Cutting planes from counting electrons and coupling spins: 7 electrons in 7 orbitals of MnCl⁺ at 3.75 Å

MnCl⁺, with its nuclei 3.75 Å apart along z. We keep 7 electrons in 7 atom-centred combinations of ROHF/def2-SVP orbitals of the sextet, and freeze the other 34. They are 1 = s(Mn), 2 = p(Cl→Mn), 3 = dxy(Mn), 4 = dx²−y²(Mn), 5 = dyz(Mn), 6 = dxz(Mn), 7 = dz²(Mn).

H = Σ h_pq E_pq + ½ Σ (pq|rs)(E_pq E_rs − δ_qr E_ps), where E_pq = a_p†a_q + b_p†b_q, and a and b annihilate up and down electrons. Our bounds are for this finite model, defined by these rounded integrals, with h_pq = h_qp, (pq|rs) = (qp|rs) = (rs|pq) and all others zero. All energies are in millihartree.
h11 = −2451, h22 = −1625, h33 = −4601, h44 = −4601, h55 = −4605, h66 = −4605, h77 = −4602, h12 = −42, h17 = −99, h27 = 26
(11|11) = 281, (11|22) = 156, (11|33) = 360, (11|44) = 360, (11|55) = 360, (11|66) = 360, (11|77) = 360, (22|22) = 514, (22|33) = 151, (22|44) = 151, (22|55) = 153, (22|66) = 153, (22|77) = 154, (33|33) = 883, (33|44) = 845, (33|55) = 815, (33|66) = 815, (33|77) = 803, (44|44) = 883, (44|55) = 815, (44|66) = 815, (44|77) = 803, (55|55) = 884, (55|66) = 815, (55|77) = 835, (66|66) = 884, (66|77) = 835, (77|77) = 882
(12|12) = 3, (13|13) = 7, (14|14) = 7, (15|15) = 7, (16|16) = 7, (17|17) = 8, (34|34) = 19, (35|35) = 35, (36|36) = 35, (37|37) = 40, (45|45) = 35, (46|46) = 35, (47|47) = 40, (56|56) = 35, (57|57) = 24, (67|67) = 24
(11|12) = 4, (11|17) = 4, (11|27) = −1, (22|12) = −1, (22|17) = 3, (22|27) = 3, (33|12) = 2, (33|17) = 18, (33|27) = −7, (44|12) = 2, (44|17) = 18, (44|27) = −7, (55|12) = 3, (55|17) = 21, (55|27) = −7, (55|47) = 18, (66|12) = 3, (66|17) = 21, (66|27) = −7, (66|47) = −18, (77|12) = 3, (77|17) = 23, (77|27) = −8
(12|17) = 1, (15|36) = 1, (15|45) = −1, (15|57) = 1, (16|35) = 1, (16|46) = 1, (16|67) = 1, (23|37) = −1, (24|47) = −1, (35|46) = 15, (35|67) = 9, (36|45) = −15, (36|57) = 9, (37|56) = −18, (45|57) = −9, (46|67) = 9

How far can a lower bound on the energy E of the lowest sextet be raised by linear inequalities that can be derived by hand, with no new matrix conditions? The variational 2-RDM (two-electron reduced density matrix) lower bound, or bootstrap, is a semidefinite program. Its unknowns are the one- and two-body moments (expectation values), and it minimizes ⟨H⟩ under conditions that the true state meets. The moments that it finds, the minimizer, need not be those of any state. They can be taken real, and averaged over spin rotations and the changes of orbitals' signs that leave H unchanged. For an open shell, averaging over rotations makes the program smaller but the bound weaker. We start with the sum rules ⟨N⟩ = 7, ⟨E_pq N⟩ = 7⟨E_pq⟩ and ⟨S²⟩ = 35/4, and with ⟨O†O⟩ ≥ 0 for every O that removes two electrons (the P condition), adds two (Q) or moves one (G). At each step we try several further conditions, and keep the cheapest that gains at least half as much as the best.

For orbital 1, say, α1 = a1†a1, β1 = b1†b1, n1 = E11, m1 = 2 − n1, q1 = n1 − 1, S1 is its spin, and s1 projects on single occupation. A configuration lists the number of electrons in each orbital. The upper bound comes from a trial state, here the lowest sextet eigenvector, at −16541.574. Its main configurations, with their weights rounded down, are 1111111 96.1%, 0211111 3.1%, 2011111 0.63%, 1011112 0.03%. Numbers are computed in floating point unless they are called proved. Proved bounds are rounded outwards. Unproved energies and gains can be off by 1 in their last digit, as we round them so that they add up. Working uses the printed numbers, an expectation value given without working uses the unrounded moments, and a 0 may be a small number rounded.

Step 1. P, Q and G give −16543.218, which leaves a gap of 1.644. We show a few of the moments, rounded, in units of 10⁻⁴. We mostly pick ones that differ a lot from the trial state's, or that a test below depends on.
moment | meaning | trial state | minimizer
s1 | s(Mn) singly occupied | 9621 | 9520
q1q2 | excess electrons in s(Mn) times excess electrons in p(Cl→Mn) | −378 | −474
S1·S2 | spin correlation of s(Mn) and p(Cl→Mn) | −3915 | −6755
S2·S5 | spin correlation of p(Cl→Mn) and dyz(Mn) | −3027 | −2135
E21 | an electron from s(Mn) to p(Cl→Mn) | 2891 | 3875
E72 | an electron from p(Cl→Mn) to dz²(Mn) | 119 | 197
E21m1 | an electron from s(Mn) to p(Cl→Mn), times holes in s(Mn) | 1995 | 2711
Against the trial state, the minimizer changes the terms of H that move no electrons by +4.05. Among the others, it saves most on moving an electron from s(Mn) to p(Cl→Mn) (−5.63).

To find the numbered tests, we scan thousands of simple inequalities at the minimizer, and pick a few that it breaks, favouring short ones with a large estimated gain. For contrast, we sometimes add one that it meets.

(1) W = 3 S1·S2 − 5 S1·S7 vanishes unless s(Mn) has an unpaired electron. If only orbital 2 has one too, W ≥ −9/4, and if only 7 has, W ≥ −5/4. If both have, W is −½ in the quartet and −3 or 4 in the doublets. So W ≥ −3 s1.
⟨3 s1 + 3 S1·S2 − 5 S1·S7⟩ = 3(9520) + 3(−6755) − 5(2320) = −3305, which is impossible. The trial state gives 5260. Mixing in 3305/8565 ≈ 39% of the trial state would repair it, so alone it can close at most that much of the gap.

(2) X = α1 + α2 + α7 − 1 takes integer values, so X(X − 1) ≥ 0.
⟨½X(X − 1)⟩ = ⟨1 − α1 − α2 − α7 + α1α2 + α1α7 + α2α7⟩ = 10000 − 4834 − 5162 − 5003 + 128 + 3191 + 1545 = −135, which is impossible. The trial state gives 876. So alone it can close at most 135/1011 ≈ 13% of the gap.

(3) Let F be the part of H on s(Mn), p(Cl→Mn) and dx²−y²(Mn), with the mean field of electrons outside (1 in orbital 3, 1 in orbital 5, 1 in orbital 6, 1 in orbital 7), which makes h11 = −1025.5, h22 = −1014, h44 = −1387.5, h12 = −31, h14 = 0 and h24 = 0.
Diagonalizing it for each number of electrons and spin that can occur there, and rounding down to eighths, shows that F is at least: (0, 0) 0, (1, ½) −1387.5, (2, 0) −2254.625, (2, 1) −2254.875, (3, ½) −2776.5, (3, 3/2) −2770, (4, 0) −3009.75, (4, 1) −3012.25, (5, ½) −3038.5, (6, 0) −2528.
With X = n1 + n2 + n4 − 3 and T = S1 + S2 + S4, it follows that F ≥ L = −2778 − 390 X + 129 X² + 2 T². This is a subsystem constraint.
As plain numbers, the minimizer has ⟨F⟩ = −2776.74, ⟨X⟩ = −0.0007, ⟨X²⟩ = 0.0008 and ⟨T²⟩ = 0.8383, so ⟨F − L⟩ = −2776.74 + 2778 + 390(−0.0007) − 129(0.0008) − 2(0.8383) ≈ −0.79, which is impossible. The trial state gives 0.41. So alone it can close at most 0.79/1.2 ≈ 66% of the gap.

A condition's cost is its number of Lagrange multipliers: one for an equation or inequality, and r(r + 1)/2 for each spin block with r rows, which makes 3724 for P, Q and G. Its gain is the rise in the bound when we add it and solve again.
condition | cost | gain
(1) alone | 1 | 0.453
(2) alone | 1 | 0.006
(3) alone | 1 | 0.075
(2) for every choice of orbitals | 35 | 0.006
(1) for every choice of orbitals | 210 | 0.453
We keep (1) alone, and the gap falls to 1.191.

Step 2.
moment | meaning | trial state | minimizer
S1·S2 | spin correlation of s(Mn) and p(Cl→Mn) | −3915 | −5580
S2·S3 | spin correlation of p(Cl→Mn) and dxy(Mn) | −3029 | −2115
S2·S7 | spin correlation of p(Cl→Mn) and dz²(Mn) | −3042 | −5189
E21 | an electron from s(Mn) to p(Cl→Mn) | 2891 | 3481
E72 | an electron from p(Cl→Mn) to dz²(Mn) | 119 | 375

(4) Let F be the part of H on s(Mn), p(Cl→Mn) and dxy(Mn), with the mean field of electrons outside (1 in orbital 4, 1 in orbital 5, 1 in orbital 6, 1 in orbital 7), which makes h11 = −1025.5, h22 = −1014, h33 = −1387.5, h12 = −31, h13 = 0 and h23 = 0.
Diagonalizing it for each number of electrons and spin that can occur there shows that F is at least: (0, 0) 0, (1, ½) −1387.5, (2, 0) −2254.625, (2, 1) −2254.875, (3, ½) −2776.5, (3, 3/2) −2770, (4, 0) −3009.75, (4, 1) −3012.25, (5, ½) −3038.5, (6, 0) −2528.
With X = n1 + n2 + n3 − 3 and T = S1 + S2 + S3, it follows that F ≥ L = −2778 − 390 X + 129 X² + 2 T².
As plain numbers, the minimizer has ⟨F⟩ = −2775.62, ⟨X⟩ = −0.0012, ⟨X²⟩ = 0.0013 and ⟨T²⟩ = 1.1097, so ⟨F − L⟩ = −2775.62 + 2778 + 390(−0.0012) − 129(0.0013) − 2(1.1097) ≈ −0.48, which is impossible. The trial state gives 0.41. So alone it can close at most 0.48/0.89 ≈ 54% of the gap.

(5) The spin of p(Cl→Mn) can't pair fully with s(Mn), dx²−y²(Mn) and dz²(Mn) at once. They have spin j ≤ 3/2, and its product with a spin ½ is at least −(j + 1)/2. So S2·(S1 + S4 + S7) ≥ −(5/4) s2.
⟨(5/4) s2 + S1·S2 + S2·S4 + S2·S7⟩ = (5/4)(9560) + (−5580) + (−2115) + (−5189) = −934, which is impossible. The trial state gives 2037. So alone it can close at most 934/2971 ≈ 31% of the gap.

condition | cost | gain
(4) alone | 1 | 0.022
(5) alone | 1 | 0.006
(3) alone | 1 | 0.022
(2) alone | 1 | 0.010
We keep (4) alone, and the gap falls to 1.169.

Step 3.
moment | meaning | trial state | minimizer
S1·S2 | spin correlation of s(Mn) and p(Cl→Mn) | −3915 | −5598
S2·S5 | spin correlation of p(Cl→Mn) and dyz(Mn) | −3027 | −1711
S2·S6 | spin correlation of p(Cl→Mn) and dxz(Mn) | −3027 | −1711
S2·S7 | spin correlation of p(Cl→Mn) and dz²(Mn) | −3042 | −4454
E21 | an electron from s(Mn) to p(Cl→Mn) | 2891 | 3464

(6) The spin of p(Cl→Mn) can't pair fully with s(Mn), dxy(Mn) and dz²(Mn) at once. They have spin j ≤ 3/2. So S2·(S1 + S3 + S7) ≥ −(5/4) s2.
⟨(5/4) s2 + S1·S2 + S2·S3 + S2·S7⟩ = (5/4)(9565) + (−5598) + (−3477) + (−4454) ≈ −1573, which is impossible. The trial state gives 2037. So alone it can close at most 1573/3610 ≈ 44% of the gap.

(7) Let F be the part of H on s(Mn), p(Cl→Mn) and dxz(Mn), with the mean field of electrons outside (1 in orbital 3, 1 in orbital 4, 1 in orbital 5, 1 in orbital 7), which makes h11 = −1025.5, h22 = −1016, h66 = −1389.5, h12 = −32, h16 = 0 and h26 = 0.
Diagonalizing it for each number of electrons and spin that can occur there shows that F is at least: (0, 0) 0, (1, ½) −1389.5, (2, 0) −2256.625, (2, 1) −2256.875, (3, ½) −2778.5, (3, 3/2) −2772, (4, 0) −3011.75, (4, 1) −3014.25, (5, ½) −3040.5, (6, 0) −2527.
With X = n1 + n2 + n6 − 3 and T = S1 + S2 + S6, it follows that F ≥ L = −2780 − 390 X + 129 X² + 2 T².
As plain numbers, the minimizer has ⟨F⟩ = −2777.64, ⟨X⟩ = −0.0012, ⟨X²⟩ = 0.0012 and ⟨T²⟩ = 1.185, so ⟨F − L⟩ = −2777.64 + 2780 + 390(−0.0012) − 129(0.0012) − 2(1.185) ≈ −0.63, which is impossible. The trial state gives 0.41. So alone it can close at most 0.63/1.04 ≈ 61% of the gap.

A triangle inequality says that the probabilities of an occupation pattern on three spin orbitals and of its opposite have a nonnegative sum.
condition | cost | gain
(6) alone | 1 | 0.022
(7) alone | 1 | 0.038
(3) alone | 1 | 0.023
(2) alone | 1 | 0.002
all triangle inequalities | 728 | 0.002
We keep (7) alone, and the gap falls to 1.131.

Step 4. The unit is now 10⁻⁵.
moment | meaning | trial state | minimizer
q2q4 | excess electrons in p(Cl→Mn) times excess electrons in dx²−y²(Mn) | 0 | 44
S1·S2 | spin correlation of s(Mn) and p(Cl→Mn) | −39148 | −56211
S2·S5 | spin correlation of p(Cl→Mn) and dyz(Mn) | −30269 | −14736
S2·S7 | spin correlation of p(Cl→Mn) and dz²(Mn) | −30418 | −37813
E21 | an electron from s(Mn) to p(Cl→Mn) | 28912 | 34335
Against the trial state, the minimizer changes the terms of H that move no electrons by +2.21. Among the others, it saves most on moving an electron from s(Mn) to p(Cl→Mn) (−3.11).

(8) While dyz(Mn) holds one electron, the other orbitals have spin 2 or 3, to make 5/2 in all. Then S5·S = ½(S² + S5² − (S − S5)²) is 7/4 or −5/4. So S5·S ≤ (7/4) s5.
⟨S5·S⟩ = ⟨¾ s5 + S1·S5 + S2·S5 + S3·S5 + S4·S5 + S5·S6 + S5·S7⟩ = ¾(100000) + 23064 + (−14736) + 25000 + 25000 + 25000 + 24973 = 183301
⟨(7/4) s5 − S5·S⟩ = (7/4)(100000) − 183301 = −8301, which is impossible. The trial state gives 6561. So alone it can close at most 8301/14862 ≈ 56% of the gap.

(9) The spin of p(Cl→Mn) can't pair fully with s(Mn), dxy(Mn), dxz(Mn) and dz²(Mn) at once. They have spin j ≤ 2. So S2·(S1 + S3 + S6 + S7) ≥ −(3/2) s2.
⟨(3/2) s2 + S1·S2 + S2·S3 + S2·S6 + S2·S7⟩ = (3/2)(95736) + (−56211) + (−32643) + (−30315) + (−37813) = −13378, which is impossible. The trial state gives 14145. So alone it can close at most 13378/27523 ≈ 49% of the gap.

(10) X = α3 + β3 + α4 + β4 − α2 − 1 takes integer values, so X(X − 1) ≥ 0.
⟨½X(X − 1)⟩ = ⟨1 + 2 α2 − α3 − β3 − α4 − β4 − α2α3 − α2β3 − α2α4 − α2β4 + α3β3 + α3α4 + β3α4 + α3β4 + β3β4 + α4β4⟩ = 100000 + 2(51434) − 50000 − 50000 − 50000 − 50000 − 14836 − 36598 − 20118 − 31338 + 8 + 33331 + 16666 + 16666 + 33331 + 5 = −15, which is impossible. The trial state gives 0.

(11) Let T = S1 + S2 + S3, the spin of s(Mn), p(Cl→Mn) and dxy(Mn), and X = s1 + s2 + s3 − 2. If all are singly occupied, X = 1 and a spin is left over, so T² ≥ ¾. Otherwise X ≤ 0. So T² ≥ ¾X.
⟨T² − ¾X⟩ = ⟨3/2 + 2 S1·S2 + 2 S1·S3 + 2 S2·S3⟩ = 150000 + 2(−56211) + 2(23607) + 2(−32643) = 19506, so it holds. The trial state gives 58556.

condition | cost | gain
(8) alone | 1 | 0.012
(9) alone | 1 | 0.016
(10) alone | 1 | 0.001
(3) alone | 1 | 0.025
(6) alone | 1 | 0.005
(8), (9) and (10) | 3 | 0.019
(8) for every choice of orbitals | 7 | 0.021
(11) for every choice of orbitals | 35 | 0.000
(10) for every choice of orbitals | 105 | 0.001
We keep (3) alone, and the gap falls to 1.106.

Step 5. The unit is now 10⁻⁴.
moment | meaning | trial state | minimizer
s3 | dxy(Mn) singly occupied | 10000 | 9989
S1·S2 | spin correlation of s(Mn) and p(Cl→Mn) | −3915 | −5621
S2·S5 | spin correlation of p(Cl→Mn) and dyz(Mn) | −3027 | −1448
S2·S7 | spin correlation of p(Cl→Mn) and dz²(Mn) | −3042 | −3837
E21 | an electron from s(Mn) to p(Cl→Mn) | 2891 | 3423

(12) The spin of dyz(Mn) can couple to dxy(Mn) only while that holds one electron, and S3·S5 is −¾ in a singlet and ¼ in a triplet. So S3·S5 ≤ ¼ s3.
⟨¼ s3 − S3·S5⟩ = ¼(9989) − 2500 = −2.75, which is impossible. The trial state gives 0.

(13) The spin of p(Cl→Mn) can't pair fully with s(Mn), dx²−y²(Mn), dxz(Mn) and dz²(Mn) at once. They have spin j ≤ 2. So S2·(S1 + S4 + S6 + S7) ≥ −(3/2) s2.
⟨(3/2) s2 + S1·S2 + S2·S4 + S2·S6 + S2·S7⟩ = (3/2)(9576) + (−5621) + (−2483) + (−2988) + (−3837) = −565, which is impossible. The trial state gives 1414. So alone it can close at most 565/1979 ≈ 29% of the gap.

(14) Let F be the part of H on s(Mn), p(Cl→Mn) and dyz(Mn), with the mean field of electrons outside (1 in orbital 3, 1 in orbital 4, 1 in orbital 6, 1 in orbital 7), which makes h11 = −1025.5, h22 = −1016, h55 = −1389.5, h12 = −32, h15 = 0 and h25 = 0.
Diagonalizing it for each number of electrons and spin that can occur there shows that F is at least: (0, 0) 0, (1, ½) −1389.5, (2, 0) −2256.625, (2, 1) −2256.875, (3, ½) −2778.5, (3, 3/2) −2772, (4, 0) −3011.75, (4, 1) −3014.25, (5, ½) −3040.5, (6, 0) −2527.
With X = n1 + n2 + n5 − 3 and T = S1 + S2 + S5, it follows that F ≥ L = −2780 − 390 X + 129 X² + 2 T².
As plain numbers, the minimizer has ⟨F⟩ = −2777.62, ⟨X⟩ = −0.0011, ⟨X²⟩ = 0.0011 and ⟨T²⟩ = 1.2333, so ⟨F − L⟩ = −2777.62 + 2780 + 390(−0.0011) − 129(0.0011) − 2(1.2333) ≈ −0.66, which is impossible. The trial state gives 0.41. So alone it can close at most 0.66/1.07 ≈ 62% of the gap.

condition | cost | gain
(12) alone | 1 | 0.009
(13) alone | 1 | 0.003
(14) alone | 1 | 0.042
(12), (13) and (14) | 3 | 0.049
(8), (9) and (10) | 3 | 0.014
(8) for every choice of orbitals | 7 | 0.013
(12) for every choice of orbitals | 42 | 0.017
We keep (14) alone, and the gap falls to 1.064.

Erdahl's T1 condition is ⟨O†O + OO†⟩ ≥ 0 for any sum O of products of three annihilators. The three-body terms cancel. T2 is like T1, but for products of a creator followed by two annihilators. T2′ extends T2 by letting each of its two squares add its own single annihilators, on any of the same orbitals, to O.
These five additions cost 5, and close 35% of the gap. Leaving out each addition in turn would lose 0.351, 0.027, 0.042, 0.023 and 0.042. For comparison, P, Q and G would leave 0.000 with all of T1 at a cost of 6958, or 0.000 with all of T2′ at a cost of 74781. On top of all of T2′, our inequalities would add next to nothing.

For the member of the multiplet with Sz = S, which S₊ annihilates, instead of the average over rotations, P, Q and G alone would cost 10675 and leave an energy gap of 0.000.

For the conditions that we kept, the Lagrange multipliers write H as a constant plus terms with nonnegative expectation values (a sum-of-squares certificate, too long to print). Rounding them and the trial state, checking in exact arithmetic and rounding the result outwards proves −16542.638 ≤ E ≤ −16541.573.
Evaluating the certificate in the trial state shows where the remaining gap is, rounded so as to add up: 0.083 in P, 0.083 in Q, 0.159 in G, 0.613 in (1), 0.027 in (4), 0.038 in (7), 0.023 in (3) and 0.038 in (14).